Spin conditions in density-matrix bounds: HBeSiH₂ with Si–H2 at 1.8 Å, (5e, 7o)

The model geometry is planar C2v, with these bond lengths in Å: Be–Si 2.12; Be–H1 1.34; Si–H2, Si–H3 1.49. Angles: Si–Be–H1 180°, H2–Si–Be 125°. From there Si–H2 is set to 1.8 Å, the pieces moving rigidly. H is the Coulomb Hamiltonian of 5 electrons in the 7 natural orbitals of a ²A″ CASSCF/def2-SVP solution, with 8 inner orbitals (7 a′, 1 a″) kept full. This finite model is defined by its integrals in double precision, and its lower bounds say nothing about the continuum.

Orbitals (Cs labels; main atomic weights; outer means beyond the valence shells):
1 (a′): σ(Si–H3); H3 1s 49%, Si 3p 31%
2 (a′): σ(Si–H2); H2 1s 51%, Si 3p 39%
3 (a″): Si 3pπ
4 (a′): σ*(Si–H2); H2 1s 44%, Si 3p 30%
5 (a′): σ*(Si–H3); Si 3p 44%, H3 1s 40%
6 (a′), 7 (a″): outer

The determinant Φ with occupations |2210000⟩ and unpaired spins up lies at −305.1223 hartree. E is H's lowest doublet eigenvalue, in millihartree (mEh) from there, and −E will be called the correlation energy. How much does each way of imposing the spin tighten the lower bound, and can the bounds order the doublet and the quartet of this H?

Energy bounds are rounded outwards (lower ones down, upper ones up). The gaps and percentages that follow come from the printed numbers.

⟨H⟩ is linear in the one- and two-electron density matrices (the moments), so its minimum under conditions that every state obeys is a lower bound, here certified in interval arithmetic. The minimizing moments are called the optimum. With annihilators a, occupations n = a†a and their total N, ⟨B†B⟩ ≥ 0 for any linear combination B of monomials aa (D), a†a† (Q) or a†a (G). For aaa (T1) or a†aa (T2), the three-electron terms cancel in ⟨B†B + BB†⟩ ≥ 0. T2′ is ⟨B†B + CC†⟩ ≥ 0, where C is of type a†aa and B adds single annihilators to it.

Full CI (240 ²A″ functions) gives a state Ψ with the leading weights |2210000⟩ 0.957, |2012000⟩ 0.020, |0210200⟩ 0.0056, |0210020⟩ 0.0027, |2111000⟩ 0.0024, |0211100⟩ 0.0020 and occupations 1.967, 1.950, 0.999, 0.050, 0.020, 0.007, 0.005. Ψ proves E ≤ −48.580 and is numerically exact, so a lower bound's gap to that is its own slack. The lowest quartet (⁴A″, led by |2111000⟩ 0.966, |1211000⟩ 0.0064) is at most 235.673 and the lowest sextet (⁶A″, led by |1111100⟩ 0.993, |1110110⟩ 0.0030) is at most 750.4.

With only ⟨X(N − 5)⟩ = 0, for X = 1 or a†a, every spin is admitted. ⟨X(S_z − 1/2)⟩ = 0 admits every S ≥ 1/2. ⟨S²⟩ = 3/4 can also be put on spin-averaged moments. One can also fix ⟨S²⟩ together with any S_z of the doublet. In the top component, S_z = 1/2, which is Ψ's and has 3 ↑ and 2 ↓ electrons, ⟨S₋S₊⟩ = 3/4 − 1/2×3/2 = 0, so ⟨XS₊⟩ = 0 as well.

Lower bounds on E, with gaps over the correlation energy (– was not run):
imposed | moments | DQG | DQG+T1 | DQG+T1+T2′ | seconds | ⟨S²⟩ at DQG
no spin | 365 | −53.22 (9.6%) | −50.91 (4.8%) | −48.653 (0.15%) | 0.1/0.3/1.6 | 0.75
S², averaged | 365 | −53.22 (9.6%) | −50.81 (4.6%) | −48.652 (0.15%) | 0.1/0.2/1.6 | 0.75
S_z = 1/2 alone | 923 | −50.184 (3.3%) | −49.317 (1.5%) | – | 0.6/1.2 | 0.75
S², S_z = 1/2, S₊ | 923 | −50.114 (3.2%) | −49.291 (1.5%) | −48.594 (0.029%) | 0.6/1/7.0 | 0.75

The top component closes 67% of the averaged DQG gap.

Even in the top component, the DQG optimum violates T1, for example on orbitals 1 [σ(Si–H3)], 3 [Si 3pπ] and 7 [outer]. Take B₁ = a₃↑a₁↓a₁↑ and B₂ = a₇↑a₃↓a₃↑ (braces are anticommutators).
rounded mean of | Ψ | DQG
{B₁†, B₁} = n₁↑n₁↓n₃↑ + (1−n₁↑)(1−n₁↓)(1−n₃↑) = 1 − n₁↑ − n₁↓ − n₃↑ + n₁↑n₁↓ + n₁↑n₃↑ + n₁↓n₃↑ | 0.9787 | 0.9810
{B₂†, B₂} = n₃↑n₃↓n₇↑ + (1−n₃↑)(1−n₃↓)(1−n₇↑) | 0.0007 | 0.0002
{B₁†, B₂} = [n₃↑ + (1−n₃↑)]a†₁↑a†₁↓a₇↑a₃↓ = a†₁↑a†₁↓a₇↑a₃↓ | 0.0214 | 0.0245
In the last column the cross term's size exceeds the Cauchy–Schwarz limit √(0.9810×0.0002) = 0.0140. For B = B₁ − 27B₂, ⟨B†B + BB†⟩ = 0.9810 + 729×0.0002 − 54×0.0245 = −0.1962, against 0.3334 in Ψ. Alone, this 2×2 block gives E ≥ −50.106, closing 0.5% of the gap.

There too, the DQG optimum violates T2, for example on orbitals 3 [Si 3pπ], 4 [σ*(Si–H2)] and 5 [σ*(Si–H3)]. Take B₁ = a†₅↓a₃↓a₃↑ and B₂ = a†₄↓a₃↓a₃↑.
rounded mean of | Ψ | DQG
{B₁†, B₁} = n₃↑n₃↓(1−n₅↓) + (1−n₃↑)(1−n₃↓)n₅↓ = n₅↓ + n₃↑n₃↓ − n₃↑n₅↓ − n₃↓n₅↓ | 0.00056 | 0.00091
{B₂†, B₂} = n₃↑n₃↓(1−n₄↓) + (1−n₃↑)(1−n₃↓)n₄↓ | 0.00055 | 0.00020
{B₁†, B₂} = −[n₃↑n₃↓ − (1−n₃↑)(1−n₃↓)]a†₄↓a₅↓ = (1 − n₃↑ − n₃↓)a†₄↓a₅↓ | 0.00003 | −0.00072
In the last column the cross term's size exceeds the Cauchy–Schwarz limit √(0.00091×0.00020) = 0.00043. For B = B₁ + B₂, ⟨B†B + BB†⟩ = 0.00091 + 0.00020 − 2×0.00072 = −0.00033, against 0.00117 in Ψ. Alone, this 2×2 block gains next to nothing.

With averaged moments, the DQG optimum violates T1, for example on orbitals 2 [σ(Si–H2)], 3 [Si 3pπ] and 4 [σ*(Si–H2)]. Take B₁ = a₄↑a₃↓a₂↑ and B₂ = a₄↑a₃↑a₂↓.
rounded mean of | averaged Ψ | DQG
{B₁†, B₁} = n₂↑n₃↓n₄↑ + (1−n₂↑)(1−n₃↓)(1−n₄↑) = 1 − n₂↑ − n₃↓ − n₄↑ + n₂↑n₃↓ + n₂↑n₄↑ + n₃↓n₄↑ | 0.004 | 0.000
{B₂†, B₂} = n₂↓n₃↑n₄↑ + (1−n₂↓)(1−n₃↑)(1−n₄↑) | 0.003 | 0.000
{B₁†, B₂} = [n₄↑ + (1−n₄↑)]a†₂↑a†₃↓a₃↑a₂↓ = a†₂↑a†₃↓a₃↑a₂↓ | −0.001 | 0.005
In the last column B₁ has a mean square of about zero, which by Cauchy–Schwarz leaves no room for such a cross term. For B = B₁ − B₂, ⟨B†B + BB†⟩ = 0.000 + 0.000 − 2×0.005 = −0.010, against 0.009 in the averaged Ψ.

The quartet is bounded with averaged moments and ⟨S²⟩ = 15/4. With the top component's bounds and the two trial energies, that encloses its height above the doublet.
conditions | quartet ≥ | at least | at most
DQG | 219.95 | 219.95 − (−48.580) = 268.530 | 235.673 − (−50.114) = 285.787
DQG+T1 | 228.74 | 228.74 − (−48.580) = 277.320 | 235.673 − (−49.291) = 284.964
DQG+T1+T2′ | 234.111 | 234.111 − (−48.580) = 282.691 | 235.673 − (−48.594) = 284.267
DQG proves that the doublet is the lower of the two in these orbitals, and the last rung pins the splitting to a width of 1.576, or 0.55% of the trial energies' difference.